Bounds from closed walks for the Hubbard model on the square lattice of columnar dimers at n = 1

Spin-½ electrons move on an infinite two-dimensional lattice with sites A and B in each cell. Each cell's bonds, with the far end's cell offset in brackets, are of three types:
  α (dimers): A–B, with t = 1
  β (between dimers): B–A(1,0), with t = 0.5
  γ (between dimers): A–A(0,1), B–B(0,1), with t = 0.5
Each site has four bonds.

  H = −Σ_bonds t T_ij + Σ_sites U d_i,

with T_ij = Σ_σ (c†_iσ c_jσ + h.c.), n_i = n_i↑ + n_i↓ and d_i = n_i↑ n_i↓. Here U = 2. There is n = 1 electron per site, and e is the ground-state energy per site. What do closed walks prove about e and ⟨d⟩?

Bounds are rounded outwards (lower ones down, upper ones up). Gaps come from the printed bounds, as does the percentage after “at least”, which is rounded down.

The Langer–Mattis bound. The lattice is bipartite, so averaging over particle–hole conjugation makes every ⟨n_iσ⟩ = ½. Then b_iσ = (2n_i,−σ − 1)c_iσ has {b, b†} = 1 and ⟨{c, b†}⟩ = 0, so c and b obey Pauli's principle as two orbitals would. Since d = (c†b + b†c)/4 + n_σ/2, H is quadratic in them apart from U/4 per site, and a level ε of the hopping matrix gives the block [[ε, 0.25], [0.25, 0]] for each spin. Filling the negative levels gives
  e ≥ 0.5 − avg √(ε² + 0.25),
where avg is the mean over that matrix's spectrum. The Fermi sea in a staggered magnetic field ±Δ has ⟨d_i⟩ = ¼ − m_i², m_i being its staggered shift of ⟨n_i↑⟩. With |U|m² ≥ 2Δm − Δ²/|U|,
  e ≤ 0.5 + Δ²/2 − avg √(ε² + Δ²).

At wave vector k the levels solve ε² + (2 cos k₂)ε − 0.75 − cos k₁ + 0.5 cos 2k₂ = 0. Let w count the walks of j steps to each site, weighted by the product of their t. Then Σw², averaged over the start, is M_2j = avg ε^2j.
  From A (and likewise B), by j:
    1: 1 on B; 0.5 on B(−1,0), A(0,−1), A(0,1). Σw² = 1.75.
    2: 1.75 on A; 1 on B(0,−1), B(0,1); 0.5 on B(−1,−1), A(−1,0), B(−1,1), A(1,0); 0.25 on A(0,−2), A(0,2). Σw² = 6.1875.
    3: 3 on B; 2.25 on A(0,−1), A(0,1); 1.875 on B(−1,0); 0.75 on A(−1,−1), A(−1,1), B(0,−2), B(0,2), A(1,−1), A(1,1); 0.5 on B(1,0); 0.375 on B(−1,−2), B(−1,2); 0.25 on B(−2,0); 0.125 on A(0,−3), A(0,3). Σw² = 26.640625.
    4: 6.1875 on A; 4.5 on B(0,−1), B(0,1); 3 on B(−1,−1), B(−1,1); 2.75 on A(−1,0), A(1,0); 2.125 on A(0,−2), A(0,2); 1 on B(1,−1), B(1,1); 0.75 on 4 sites; 0.5 on 4 sites; 0.25 on 4 sites; 0.0625 on A(0,−4), A(0,4). Σw² = 32371/256.
Carried on to j = 6, this gives M_2 = 1.75, M_4 = 6.1875, M_6 = 26.640625, M_8 = 32371/256, M_10 ≈ 636.44 and M_12 ≈ 3329.5. Numbers marked ≈ are rounded from exact fractions, which the later steps use.

In x = ε², the square root has negative even derivatives and positive odd ones. So Gauss's quadrature overestimates its mean, and Radau's, with an extra node at x = 0, underestimates it.
  One Gauss node, at M_2: e ≥ 0.5 − √(1.75 + 0.25) ≥ −0.9143.
  One Radau node, at M_4/M_2 = 99/28 with weight M_2²/M_4 = 49/99, and Δ = 0.7: 0.5 + 0.245 − (50/99) × 0.7 − (49/99)√(99/28 + 0.49) gives e ≤ −0.6016.
More nodes are zeros of the orthogonal polynomials P_(j+1) = εP_j − a_j P_(j−1), with a_j = 1.75, 25/14, 1067/700, 182623/106700, ≈1.5290, ≈1.5128. An equation with ≈ has rounded coefficients, and the nodes solve the exact one. Each sum is of weight × square root, and its bound is certified from unrounded values.
  Gauss, to M_6: 400x² − 2024x + 1067 = 0 at 0.59780 and 4.46220; 0.70184 × 0.92076 + 0.29816 × 2.17076 ≈ 1.29346, so e ≥ −0.7935.
  Radau, to M_8, Δ = 0.59: 4268x² − 28901x + 37213 = 0 at 1.72915 and 5.04241; 0.35054 × 0.59000 + 0.46023 × 1.44127 + 0.18923 × 2.32175 ≈ 1.30948, so e ≤ −0.6354.
  Gauss, to M_10: x³ − 8.3006x² + 16.456x − 4.0787 ≈ 0 at 0.28833, 2.62654 and 5.38572; 0.52957 × 0.73371 + 0.33933 × 1.69604 + 0.13110 × 2.37397 ≈ 1.27530, so e ≥ −0.7753.
  Radau, to M_12, Δ = 0.55: x³ − 9.8134x² + 26.7x − 17.269 ≈ 0 at 0.94105, 3.28338 and 5.58896; 0.26775 × 0.55000 + 0.37644 × 1.11515 + 0.25715 × 1.89364 + 0.09866 × 2.42723 ≈ 1.29347, so e ≤ −0.6422.
Walks of 16 steps give −0.7715 ≤ e ≤ −0.6441, and of 24 steps give −0.7701 ≤ e ≤ −0.6448, and of 32 steps give −0.7699 ≤ e ≤ −0.6449, in <0.1 s. By Radau's rule the lower formula is at most −0.7698.

Anderson's bound instead spreads one cell of H − μN over equivalent terms of an operator h on the sites A00 B00 A01 B01 B02 A11, numbered from 1, and takes its lowest level over all particle numbers. Sites are named by position, so B10 is site B of cell (1,0). The best weights, at μ = 1, round to
  h = −0.19 T_12 − 0.81 T_34 − 0.5 T_46 − 0.22 T_13 − 0.49 T_24 − 0.29 T_45 + 0.45 d_1 + 0.04 d_2 + 0.39 d_3 + 2.98 d_4 − 0.02 d_5 + 0.16 d_6 − 0.22 n_1 − 0.02 n_2 − 0.2 n_3 − 1.49 n_4 + 0.01 n_5 − 0.08 n_6.
With 0, 1, 2, … electrons the lowest levels are about 0.00, −2.12, −3.26, −3.56, −3.723, −3.762, −3.761, −3.762, −3.726, −3.56, −3.26, −2.12, 0.00. The proved minimum gives e ≥ [−3.7619 + 1 × 2]/2 ≥ −0.8810. A separate certificate, not shown, has less rounded coefficients, and its own minimum over all particle numbers gives −0.8807.
Below, U varies, and the best bounds' gap is relative to |upper bound|.
U | Langer–Mattis | cluster | upper bound | gap
0.5 | −1.0029 | −1.1700 | −0.9792 | 2.4%
1 | −0.9118 | −1.0634 | −0.8585 | 6.2%
2 | −0.7699 | −0.8807 | −0.6449 | 19%
4 | −0.5780 | −0.6122 | −0.3960 | 46%
8 | −0.3718 | −0.3416 | −0.2129 | 60%
The cluster is better at U = 8. At large U the two formulas tend to −3.5/|U| and −1.75/|U|.

At U = 2, a matrix-product state of bond dimension 120 on independent strips improves the upper bound to −0.6767, so at least 25% of the gap between the two 32-step bounds lies on the upper side. Thus −0.7699 ≤ e ≤ −0.6767. The lower bound comes from walks of 32 steps, by a separate certificate that is not shown. Since e is concave in U with slope ⟨d⟩, the chord to U = 8 gives ⟨d⟩ ≥ (−0.3416 + 0.6767)/6 ≥ 0.055, and that to U = 0.5 gives ⟨d⟩ ≤ (−0.6767 + 1.0029)/1.5 ≤ 0.218. Uncertified, the lower formula's slope is 0.122, and the best trial state has 0.142.